A lower bound worked in full for phosgene (COCl₂) with C–O at 2.4 Å, (4e, 4o)

The model geometry is planar C2v, with these bond lengths in Å: each C–Cl 1.73; C–O 1.18. Angle: Cl1–C–Cl2 112°. From there C–O is set to 2.4 Å, the pieces moving rigidly. H is the Coulomb Hamiltonian of 4 electrons in the 4 natural orbitals of a ¹A₁ CASSCF/cc-pVDZ solution, with 22 inner orbitals (10 a₁, 2 a₂, 2 b₁, 8 b₂) kept full.

Orbitals (C2v labels; main atomic weights):
1 (a₁): σ(C–O); O 2p 53%, C 2p 26%
2 (b₁): π(C–O); O 2p 54%, C 2p 42%
3 (b₁): π*(C–O); C 2p 48%, O 2p 46%
4 (a₁): σ*(C–O); O 2p 47%, C 2p 26%

With E_pq = Σ_σ a†_pσ a_qσ, and leaving out the constant energy of the nuclei and inner orbitals, H = Σ h_pq E_pq + ½ Σ (pq|rs)(E_pq E_rs − δ_qr E_ps). The integrals below, rounded to whole millihartrees (mEh), define this finite model, whose lower bounds say nothing about the continuum. Those not related to them by permutation symmetry are zero.
h₁₁ = −1747, h₂₂ = −1602, h₃₃ = −1543, h₄₄ = −1643, h₁₄ = −189, h₂₃ = 285
(11|11) = 477, (22|22) = 448, (33|33) = 445, (44|44) = 501, (11|22) = 422, (11|33) = 416, (11|44) = 484, (22|33) = 444, (22|44) = 435, (33|44) = 431
(12|12) = 25, (13|13) = 22, (14|14) = 226, (23|23) = 239, (24|24) = 25, (34|34) = 28
(11|14) = 60, (11|23) = −71, (12|13) = 3, (12|24) = −3, (12|34) = −25, (13|24) = −23, (13|34) = −5, (14|22) = 67, (14|23) = −196, (14|33) = 44, (14|44) = 63, (22|23) = −87, (23|33) = −58, (23|44) = −70, (24|34) = 4

Enclose its lowest singlet energy E by a trial state and a certificate short enough to check.

Energy bounds are rounded outwards (lower ones down, upper ones up), and floors on eigenvalues and the certificate's constant are rounded down. Gaps come from the printed energies.

The determinant Φ with occupations |2200⟩ has E₀ = 2h₁₁ + 2h₂₂ + (11|11) + (22|22) + 4(11|22) − 2(12|12) = −4135. These orthogonal functions have its spin:
E₃₂²Φ/2, with coupling to Φ (23|23) = 239, lies −2h₂₂ + 2h₃₃ − (22|22) + (33|33) − 4(11|22) + 4(11|33) + 2(12|12) − 2(13|13) = 97 above it
E₄₁²Φ/2, with coupling to Φ (14|14) = 226, lies −2h₁₁ + 2h₄₄ − (11|11) + (44|44) − 4(11|22) + 4(22|44) + 2(12|12) − 2(24|24) = 284 above it
E₃₁²E₄₂²Φ/4, with coupling to Φ 0
E₃₁E₄₂Φ, with squared norm 4 and coupling to Φ 4(13|24) − 2(14|23) = 300
On Φ and these, H − E₀ has the lower triangle [0; 239, 97; 226, 0, 284; 0, 226, 239, 377; 300, 442, 442, 300, 80]. The coefficients 1, −1.03, −0.71, 0.47, 0.23 give E ≤ −4135 − 1008.9156/2.9975 ≤ −4471.58. Full CI, which is numerically exact, gives E ≤ −4493.516, so the correlation energy E₀ − E is 358.516 mEh.

On 4 electrons, H is a sum over pairs of K = (h + h′)/3 + v, where h and h′ act on the pair's two electrons and v is their repulsion. A singlet has on average 3 singlet and 3 triplet pairs. Each costs at least K's lowest eigenvalue for its spin (the D condition). The normalized pair 11 has 2×(−1747)/3 + 477 = −687.7, and 12 has (−1747 − 1602)/3 + 422 ± 25. Here are K's blocks, as rounded lower triangles, each with a floor on its eigenvalues that was proved by exact elimination.
Singlet 11, 14, 22, 23, 33, 44: [−687.7; −4.2, −420.0; 25.0, −4.2, −620.0; 4.2, −48.0, 11.3, −365.3; 22.0, −7.1, 239.0, 52.3, −583.7; 226.0, 0, 25.0, 5.7, 28.0, −594.3] ≥ −872.2
Singlet 12, 13, 24, 34: [−669.3; 27.0, −658.7; 1.0, −221.0, −621.7; −219.0, −24.0, 29.0, −603.0] ≥ −877.1
Triplet 12, 13, 24, 34: [−719.3; 21.0, −702.7; −7.0, 171.0, −671.7; 173.0, 14.0, 21.0, −659.0] ≥ −880.3
Triplet 14, 23: [−872.0; −2.0, −843.3] ≥ −872.2
So E ≥ −3×877.1 − 3×880.3 = −5272.2, a gap of 217% of the correlation energy.

Holes give the Q condition. The full shell has the Fock elements F₁₁ = −1747 + 477 + 2×422 − 25 + 2×416 − 22 + 2×484 − 226 = 1101, F₂₂ = −1602 + 448 + 2×422 − 25 + 2×444 − 239 + 2×435 − 25 = 1159, F₃₃ = −1543 + 445 + 2×416 − 22 + 2×444 − 239 + 2×431 − 28 = 1195, F₄₄ = −1643 + 501 + 2×484 − 226 + 2×435 − 25 + 2×431 − 28 = 1279, F₁₄ = 164 and F₂₃ = −149, and the energy tr(h + F) = −1801. Its 4 holes have −F for h and the same repulsion, and form 3 singlet and 3 triplet pairs.
Singlet 11, 14, 22, 23, 33, 44: [−257.0; 7.5, −83.3; 25.0, −4.2, −324.7; 4.2, −48.0, −52.8, −101.7; 22.0, −7.1, 239.0, −11.8, −351.7; 226.0, 11.8, 25.0, 5.7, 28.0, −351.7] ≥ −579.5
Singlet 12, 13, 24, 34: [−306.3; −18.3, −327.3; 9.3, −221.0, −352.7; −219.0, −15.7, −16.3, −365.7] ≥ −580.5
Triplet 12, 13, 24, 34: [−356.3; −24.3, −371.3; −15.3, 171.0, −402.7; 173.0, 5.7, −24.3, −421.7] ≥ −582.4
Triplet 14, 23: [−535.3; −2.0, −579.7] ≥ −579.8
So E ≥ −1801 − 3×580.5 − 3×582.4 = −5289.7, a gap of 222%.

Subtracting squares first does better. Let γ_pq = ⟨E_pq⟩ and Γ_pq,rs = Σ_στ ⟨a†_pσ a†_qτ a_sτ a_rσ⟩ = Γ_qp,sr = Γ_rs,pq in a real state, so that ⟨H⟩ = Σ h_pq γ_pq + ½ Σ (pr|qs) Γ_pq,rs. ‖B‖² is ⟨B†B⟩ summed over any spin components, P†_pq = a†_p↑a†_q↓ + a†_q↑a†_p↓ (one term if p = q), and σ_pq = a†_p σ a_q with Pauli's matrices.
s₁ = ‖E₁₄ − 0.71E₂₃ − 0.69E₃₂ + 0.57E₄₁‖² = 0.3249γ₁₁ + 0.4761γ₂₂ + 0.5041γ₃₃ + γ₄₄ + 1.3249Γ₁₄,₄₁ + 0.9802Γ₂₃,₃₂ + 1.14Γ₁₁,₄₄ − 2.1894Γ₁₂,₄₃ − 2.2066Γ₁₃,₄₂ + 0.9798Γ₂₂,₃₃
s₂ = ‖P†₂₃ − 0.96P†₂₂ − 0.66P†₃₃ − 0.16P†₁₄‖² = 3.4084 − 0.0256γ₁₁ − 1.9216γ₂₂ − 1.4356γ₃₃ − 0.0256γ₄₄ + 3.24γ₂₃ + 0.0256Γ₁₄,₁₄ + 0.0256Γ₁₄,₄₁ + 0.4608Γ₂₂,₂₂ + Γ₂₃,₂₃ + Γ₂₃,₃₂ + 0.2178Γ₃₃,₃₃ + 0.3072Γ₁₄,₂₂ − 0.32Γ₁₄,₂₃ − 0.32Γ₁₄,₃₂ + 0.2112Γ₁₄,₃₃ − 1.92Γ₂₂,₂₃ + 0.6336Γ₂₂,₃₃ − 1.32Γ₂₃,₃₃
s₃ = ‖E₁₄ + 0.56E₄₁ − 0.47E₃₃ + 0.22E₂₂‖² = 0.3136γ₁₁ + 0.0484γ₂₂ + 0.2209γ₃₃ + γ₄₄ + 1.3136Γ₁₄,₄₁ + 0.0484Γ₂₂,₂₂ − 0.2068Γ₂₃,₂₃ + 0.2209Γ₃₃,₃₃ + 1.12Γ₁₁,₄₄ + 0.6864Γ₁₂,₄₂ − 1.4664Γ₁₃,₄₃
s₄ = ‖σ₂₂ − 0.98σ₁₁ − 0.39σ₃₃ + 0.37σ₄₄‖² = 2.8812γ₁₁ + 3γ₂₂ + 0.4563γ₃₃ + 0.4107γ₄₄ − 2.8812Γ₁₁,₁₁ + 1.96Γ₁₂,₁₂ + 3.92Γ₁₂,₂₁ − 0.7644Γ₁₃,₁₃ − 1.5288Γ₁₃,₃₁ + 0.7252Γ₁₄,₁₄ + 1.4504Γ₁₄,₄₁ − 3Γ₂₂,₂₂ + 0.78Γ₂₃,₂₃ + 1.56Γ₂₃,₃₂ − 0.74Γ₂₄,₂₄ − 1.48Γ₂₄,₄₂ − 0.4563Γ₃₃,₃₃ + 0.2886Γ₃₄,₃₄ + 0.5772Γ₃₄,₄₃ − 0.4107Γ₄₄,₄₄

In ⟨H⟩ − 156.8s₁ − 31s₂ − 13s₃ − 2.5s₄, these coefficients change:
constant: −3.4084×31 ≥ −105.67
γ₁₁: −1747 − 0.3249×156.8 + 0.0256×31 − 0.3136×13 − 2.8812×2.5 ≈ −1808.43
γ₂₂: −1602 − 0.4761×156.8 + 1.9216×31 − 0.0484×13 − 3×2.5 ≈ −1625.21
γ₃₃: −1543 − 0.5041×156.8 + 1.4356×31 − 0.2209×13 − 0.4563×2.5 ≈ −1581.55
γ₄₄: −1643 − 156.8 + 0.0256×31 − 13 − 0.4107×2.5 ≈ −1813.03
γ₂₃: 570 − 3.24×31 = 469.56
Γ₁₁,₁₁: 238.5 + 2.8812×2.5 ≈ 245.7
Γ₁₂,₁₂: 422 − 1.96×2.5 = 417.1
Γ₁₂,₂₁: 25 − 3.92×2.5 = 15.2
Γ₁₃,₁₃: 416 + 0.7644×2.5 ≈ 417.91
Γ₁₃,₃₁: 22 + 1.5288×2.5 ≈ 25.82
Γ₁₄,₁₄: 484 − 0.0256×31 − 0.7252×2.5 ≈ 481.39
Γ₁₄,₄₁: 226 − 1.3249×156.8 − 0.0256×31 − 1.3136×13 − 1.4504×2.5 ≈ −3.24
Γ₂₂,₂₂: 224 − 0.4608×31 − 0.0484×13 + 3×2.5 ≈ 216.59
Γ₂₃,₂₃: 444 − 31 + 0.2068×13 − 0.78×2.5 ≈ 413.74
Γ₂₃,₃₂: 239 − 0.9802×156.8 − 31 − 1.56×2.5 ≈ 50.4
Γ₂₄,₂₄: 435 + 0.74×2.5 = 436.85
Γ₂₄,₄₂: 25 + 1.48×2.5 = 28.7
Γ₃₃,₃₃: 222.5 − 0.2178×31 − 0.2209×13 + 0.4563×2.5 ≈ 214.02
Γ₃₄,₃₄: 431 − 0.2886×2.5 ≈ 430.28
Γ₃₄,₄₃: 28 − 0.5772×2.5 ≈ 26.56
Γ₄₄,₄₄: 250.5 + 0.4107×2.5 ≈ 251.53
Γ₁₁,₄₄: 226 − 1.14×156.8 − 1.12×13 ≈ 32.69
Γ₁₂,₄₂: 134 − 0.6864×13 ≈ 125.08
Γ₁₂,₄₃: −392 + 2.1894×156.8 ≈ −48.7
Γ₁₃,₄₂: −392 + 2.2066×156.8 ≈ −46.01
Γ₁₃,₄₃: 88 + 1.4664×13 ≈ 107.06
Γ₁₄,₂₂: −6 − 0.3072×31 ≈ −15.52
Γ₁₄,₂₃: −50 + 0.32×31 = −40.08
Γ₁₄,₃₂: −46 + 0.32×31 = −36.08
Γ₁₄,₃₃: −10 − 0.2112×31 ≈ −16.55
Γ₂₂,₂₃: −174 + 1.92×31 = −114.48
Γ₂₂,₃₃: 239 − 0.9798×156.8 − 0.6336×31 ≈ 65.73
Γ₂₃,₃₃: −116 + 1.32×31 = −75.08
Sharing each, unrounded, among its equal moments gives new integrals, and a new K.
Singlet 11, 14, 22, 23, 33, 44: [−714.21; −4.24, −729.00; 25.00, −10.98, −650.30; 4.24, −38.08, 29.73, −604.78; 22.00, −11.70, 65.73, 57.59, −626.33; 32.69, 0, 25.00, 5.66, 28.00, −705.64] ≥ −744.92
Singlet 12, 13, 24, 34: [−712.25; 10.26, −686.26; −3.46, −48.00, −680.53; −47.35, −14.47, 12.26, −674.69] ≥ −745.15
Triplet 12, 13, 24, 34: [−742.65; 4.26, −737.91; −2.54, −2.00, −737.93; 1.35, 4.47, 4.26, −727.81] ≥ −745.37
Triplet 14, 23: [−722.52; −2.00, −705.59] ≥ −722.76
So E ≥ −105.67 − 3×745.15 − 3×745.37 = −4577.23, a gap of 23%, and with the short trial state −4577.23 ≤ E ≤ −4471.58.

What each square buys, with the weights optimized afresh each time:
square | E ≥ with those up to it | E ≥ with all but it
s₁ | −4628.7 | −5228
s₂ | −4610.7 | −4628.7
s₃ | −4580.5 | −4596.7
s₄ | −4576.6 | −4580.5

A semidefinite program over all squares of aa, a†a† and a†a (DQG) certifies −4497.86 (a gap of 1.2%, in 0.02 s). Adding T1 and T2′, the sums of two squares of cubic operators whose three-electron terms cancel, gives −4493.842 (a gap of 0.091%, in 0.06 s).